Density-matrix bounds for H₃SiNH⁻ as Si–N–H1 bends, (6e, 6o)

The model geometry is Cs, with these bond lengths in Å: Si–N 1.67; N–H1 1.02; Si–H2, Si–H4 1.55; Si–H3 1.52. Angles: H3–Si–N 110°, H2–Si–N 122°, H1–N–Si 114°. Dihedrals: H2–Si–N–H1 −62°, H3–Si–N–H1 180°. From there the angle Si–N–H1 is set to θ = 90°, 105°, 120°, 135°, 150°, 165° and 180°, the two arms turning rigidly. At each point H is the Coulomb Hamiltonian of 6 electrons in the 6 natural orbitals of a ¹A′ CASSCF/def2-SVP solution, with 10 inner orbitals (7 a′, 3 a″) kept full. This finite model is defined by its integrals in double precision, and its lower bounds say nothing about the continuum.

Orbitals at 120° (Cs labels; main atomic weights):
1 (a′): σ(Si–H3); H3 1s 48%, Si 3p 21%, Si 3s 12%
2 (a′): σ(Si–N, N–H, Si–H); N 2p 50%, H1 1s 19%, Si 3p 17%
3 (a′): σ(Si–N, N–H1); N 2p 62%, H1 1s 18%
4 (a′): σ*(Si–N, N–H1); N 2p 20%, H1 1s 19%, Si 3p 16%, non-valence 16%
5 (a′): σ*(Si–N, N–H1); N 2p 35%, H1 1s 32%
6 (a′): σ*(Si–H3); H3 1s 37%, Si 3p 37%

E(θ) is H's lowest singlet eigenvalue, in millihartree (mEh) from −345.529 hartree. The correlation energy will mean its depth below the restricted Hartree–Fock solution of H that is reached from Φ, the closed-shell determinant of these orbitals with most weight in that state. How do the lower bounds hold up along this path, and do MP2 or coupled cluster fall below them?

Energy bounds are rounded outwards (lower ones down, upper ones up), and MP2, CCSD and CCSD(T) energies towards E. The bounds' gaps, and the percentages that follow, come from the printed numbers.

⟨H⟩ is linear in the one- and two-electron density matrices (the moments), so its minimum under conditions that every state obeys is a lower bound, here certified in interval arithmetic. The minimizing moments are called the optimum. With annihilators a, occupations n = a†a and their total N, ⟨B†B⟩ ≥ 0 for any linear combination B of monomials aa (D), a†a† (Q) or a†a (G). For aaa (T1) or a†aa (T2), the three-electron terms cancel in ⟨B†B + BB†⟩ ≥ 0. The moments are spin-invariant, and obey the sum rules ⟨X(N − 6)⟩ = ⟨XS_z⟩ = 0 for X = 1 or a†a.

Full CI gives the trial state Ψ (¹A′), which is numerically exact, so the gaps below are the lower bounds' own slack.
θ | natural occupations | weight of Φ | correlation energy | E ≤
90° | 1.98 1.98 1.98 0.02 0.02 0.02 | 0.97 | 55.7 | −46.621
105° | 1.98 1.98 1.98 0.02 0.02 0.02 | 0.97 | 55.1 | −54.459
120° | 1.98 1.98 1.98 0.02 0.02 0.02 | 0.97 | 55.1 | −54.981
135° | 1.98 1.98 1.98 0.02 0.02 0.02 | 0.97 | 55.3 | −50.665
150° | 1.98 1.98 1.97 0.03 0.02 0.02 | 0.97 | 55.4 | −43.939
165° | 1.98 1.98 1.97 0.03 0.02 0.02 | 0.97 | 55.3 | −37.218
180° | 1.98 1.98 1.97 0.03 0.02 0.02 | 0.97 | 54.6 | −32.636

Lower bounds, with each gap as a share of the correlation energy:
θ | DQ | DQG | DQG+T1 | DQG+T1+T2
90° | −148.4 (183%) | −48.71 (3.8%) | −47.087 (0.84%) | −46.712 (0.16%)
105° | −149.4 (172%) | −56.271 (3.3%) | −54.873 (0.75%) | −54.552 (0.17%)
120° | −146.8 (167%) | −56.755 (3.2%) | −55.380 (0.72%) | −55.062 (0.15%)
135° | −140.5 (162%) | −52.422 (3.2%) | −51.053 (0.70%) | −50.735 (0.13%)
150° | −132.5 (160%) | −45.679 (3.1%) | −44.318 (0.68%) | −44.000 (0.11%)
165° | −125.0 (159%) | −38.935 (3.1%) | −37.577 (0.65%) | −37.274 (0.10%)
180° | −119.7 (159%) | −34.285 (3.0%) | −32.968 (0.61%) | −32.691 (0.10%)
mean seconds | 0.1 | 0.2 | 0.4 | 2.1

Next is the DQG optimum, uncertified. An eigenvalue is the least value of a condition's mean square over B with coefficients of norm 1 (– if above −10⁻⁵).
θ | DQG gap | largest difference from Ψ's occupations | T1 eigenvalue | T2 eigenvalue | gap closed by T1
90° | 2.089 | 0.0020 | −0.0031 | −0.0050 | 78%
105° | 1.812 | 0.0014 | −0.0024 | −0.0037 | 77%
120° | 1.774 | 0.0015 | −0.0024 | −0.0046 | 78%
135° | 1.757 | 0.0017 | −0.0024 | −0.0060 | 78%
150° | 1.740 | 0.0018 | −0.0023 | −0.0042 | 78%
165° | 1.717 | 0.0017 | −0.0025 | −0.0042 | 79%
180° | 1.649 | 0.0015 | −0.0027 | −0.0047 | 80%

At 90°, where the DQG gap is largest in mEh, Ψ has the leading weights |222000⟩ 0.969, |220200⟩ 0.0061, |211110⟩ 0.0056 (digits are occupations of that point's natural orbitals, in order). The DQG optimum violates T1, for example on orbitals 2 [σ(Si–N)], 3 [σ(N–H1)], 4 [σ*(N–H1)] and 5 [σ*(Si–N)]. Take B₁ = a₄↓a₃↑a₂↑ and B₂ = a₅↑a₂↓a₂↑ (braces are anticommutators).
rounded mean of | Ψ | DQG
{B₁†, B₁} = n₂↑n₃↑n₄↓ + (1−n₂↑)(1−n₃↑)(1−n₄↓) = 1 − n₂↑ − n₃↑ − n₄↓ + n₂↑n₃↑ + n₂↑n₄↓ + n₃↑n₄↓ | 0.0037 | 0.0034
{B₂†, B₂} = n₂↑n₂↓n₅↑ + (1−n₂↑)(1−n₂↓)(1−n₅↑) | 0.0011 | 0.0011
{B₁†, B₂} = [n₂↑ + (1−n₂↑)]a†₃↑a†₄↓a₅↑a₂↓ = a†₃↑a†₄↓a₅↑a₂↓ | 0.0011 | 0.0030
In the last column the cross term's size exceeds the Cauchy–Schwarz limit √(0.0034×0.0011) = 0.0019. For B = B₁ − B₂, ⟨B†B + BB†⟩ = 0.0034 + 0.0011 − 2×0.0030 = −0.0015, against 0.0026 in Ψ. Alone, this 2×2 block gives E ≥ −48.68, closing 1.4% of the gap.

That optimum also violates T2, for example on orbitals 2 [σ(Si–N)], 3 [σ(N–H1)], 4 [σ*(N–H1)] and 5 [σ*(Si–N)]. Take B₁ = a†₅↓a₅↑a₄↑ and B₂ = a†₃↓a₅↑a₂↑.
rounded mean of | Ψ | DQG
{B₁†, B₁} = n₄↑n₅↑(1−n₅↓) + (1−n₄↑)(1−n₅↑)n₅↓ = n₅↓ + n₄↑n₅↑ − n₄↑n₅↓ − n₅↑n₅↓ | 0.0028 | 0.0031
{B₂†, B₂} = n₂↑(1−n₃↓)n₅↑ + (1−n₂↑)n₃↓(1−n₅↑) | 0.0018 | 0.0011
{B₁†, B₂} = [n₅↑ + (1−n₅↑)]a†₃↓a†₄↑a₅↓a₂↑ = a†₃↓a†₄↑a₅↓a₂↑ | 0.0011 | 0.0030
In the last column the cross term's size exceeds the Cauchy–Schwarz limit √(0.0031×0.0011) = 0.0018. For B = B₁ − B₂, ⟨B†B + BB†⟩ = 0.0031 + 0.0011 − 2×0.0030 = −0.0018, against 0.0024 in Ψ. Alone, this 2×2 block gives E ≥ −48.69, closing 1.0% of the gap.

At 120°, Ψ has the leading weights |222000⟩ 0.969, |211110⟩ 0.0076, |220200⟩ 0.0063. The DQG optimum violates T1, for example on orbitals 3 [σ(Si–N, N–H1)] and 4, 5 [σ*(Si–N, N–H1)]. Take B₁ = a₅↓a₅↑a₃↑ and B₂ = a₄↓a₄↑a₃↑.
rounded mean of | Ψ | DQG
{B₁†, B₁} = n₃↑n₅↑n₅↓ + (1−n₃↑)(1−n₅↑)(1−n₅↓) = 1 − n₃↑ − n₅↑ − n₅↓ + n₃↑n₅↑ + n₃↑n₅↓ + n₅↑n₅↓ | 0.0115 | 0.0118
{B₂†, B₂} = n₃↑n₄↑n₄↓ + (1−n₃↑)(1−n₄↑)(1−n₄↓) | 0.0012 | 0.0003
{B₁†, B₂} = [n₃↑ + (1−n₃↑)]a†₅↑a†₅↓a₄↓a₄↑ = a†₅↑a†₅↓a₄↓a₄↑ | 0.0031 | 0.0037
In the last column the cross term's size exceeds the Cauchy–Schwarz limit √(0.0118×0.0003) = 0.0019. For B = B₁ − 3B₂, ⟨B†B + BB†⟩ = 0.0118 + 9×0.0003 − 6×0.0037 = −0.0077, against 0.0037 in Ψ. Alone, this 2×2 block gives E ≥ −56.731, closing 1.4% of the gap.

That optimum also violates T2, for example on orbitals 2 [σ(Si–N, N–H, Si–H)], 3 [σ(Si–N, N–H1)] and 4, 5 [σ*(Si–N, N–H1)]. Take B₁ = a†₄↓a₅↑a₄↑ and B₂ = a†₂↓a₄↑a₃↑.
rounded mean of | Ψ | DQG
{B₁†, B₁} = n₄↑(1−n₄↓)n₅↑ + (1−n₄↑)n₄↓(1−n₅↑) = n₄↓ − n₄↑n₄↓ + n₄↑n₅↑ − n₄↓n₅↑ | 0.0018 | 0.0019
{B₂†, B₂} = (1−n₂↓)n₃↑n₄↑ + n₂↓(1−n₃↑)(1−n₄↑) | 0.0012 | 0.0003
{B₁†, B₂} = −[n₄↑ + (1−n₄↑)]a†₂↓a†₅↑a₄↓a₃↑ = −a†₂↓a†₅↑a₄↓a₃↑ | 0.0011 | 0.0017
In the last column the cross term's size exceeds the Cauchy–Schwarz limit √(0.0019×0.0003) = 0.0008. For B = B₁ − B₂, ⟨B†B + BB†⟩ = 0.0019 + 0.0003 − 2×0.0017 = −0.0012, against 0.0008 in Ψ. Alone, this 2×2 block gives E ≥ −56.741, closing 0.8% of the gap.

At 180°, Ψ has the leading weights |222000⟩ 0.969, |220200⟩ 0.0072, |211110⟩ 0.0044. The DQG optimum violates T1, for example on orbitals 2 [σ(N–H1)], 3 [nonbonding], 4 [σ*(Si–N, N–H, Si–H)], 5 [σ*(N–H1)] and 6 [σ*(Si–N, Si–H3)]. Take B₁ = a₆↑a₃↓a₃↑, B₂ = a₅↓a₃↑a₂↑ and B₃ = a₄↑a₃↓a₃↑.
rounded mean of | Ψ | DQG
{B₁†, B₁} = n₃↑n₃↓n₆↑ + (1−n₃↑)(1−n₃↓)(1−n₆↑) = 1 − n₃↑ − n₃↓ − n₆↑ + n₃↑n₃↓ + n₃↑n₆↑ + n₃↓n₆↑ | 0.0135 | 0.0132
{B₂†, B₂} = n₂↑n₃↑n₅↓ + (1−n₂↑)(1−n₃↑)(1−n₅↓) | 0.0026 | 0.0020
{B₃†, B₃} = n₃↑n₃↓n₄↑ + (1−n₃↑)(1−n₃↓)(1−n₄↑) | 0.0021 | 0.0012
{B₁†, B₂} = −[n₃↑ + (1−n₃↑)]a†₃↓a†₆↑a₅↓a₂↑ = −a†₃↓a†₆↑a₅↓a₂↑ | 0.0001 | 0.0004
{B₁†, B₃} = [n₃↑n₃↓ − (1−n₃↑)(1−n₃↓)]a†₆↑a₄↑ = −(1 − n₃↑ − n₃↓)a†₆↑a₄↑ | 0.0039 | 0.0032
{B₂†, B₃} = −[n₃↑ + (1−n₃↑)]a†₂↑a†₅↓a₄↑a₃↓ = −a†₂↑a†₅↓a₄↑a₃↓ | −0.0007 | −0.0017
For B = B₁ − 2B₂ − 3B₃, the last column gives ⟨B†B + BB†⟩ = 0.0132 + 4×0.0020 + 9×0.0012 − 4×0.0004 − 6×0.0032 − 12×0.0017 = −0.0092, against 0.0106 in Ψ. Alone, this 3×3 block, the better of two tried, gives E ≥ −34.265, closing 1.2% of the gap.

MP2, CCSD (iterated from the CISD amplitudes) and CCSD(T) are floating-point values for the same H, on the restricted Hartree–Fock solution that Φ relaxes to.
θ | HOMO–LUMO gap (hartree) | MP2 | CCSD | CCSD(T)
90° | 1.00 | −33.7 | −46.471 | −46.530
105° | 1.05 | −40.5 | −54.328 | −54.387
120° | 1.05 | −40.7 | −54.868 | −54.917
135° | 1.05 | −36.1 | −50.564 | −50.605
150° | 1.03 | −29.2 | −43.845 | −43.881
165° | 1.02 | −22.5 | −37.125 | −37.159
180° | 0.99 | −18.3 | −32.539 | −32.576
All the values shown lie above the upper bounds, and so above E.

One point's lower bound and another's upper bound enclose E(180°) − E(120°), which the trial energies put at 22.345.
conditions | at least | at most | width over that
DQG | −34.285 − (−54.981) = 20.696 | −32.636 − (−56.755) = 24.119 | 15%
DQG+T1 | −32.968 − (−54.981) = 22.013 | −32.636 − (−55.380) = 22.744 | 3.3%
DQG+T1+T2 | −32.691 − (−54.981) = 22.29 | −32.636 − (−55.062) = 22.426 | 0.61%
DQG+T1 proves that 120° is the lowest of these points in this orbital space, whereas DQG cannot rule out 105°.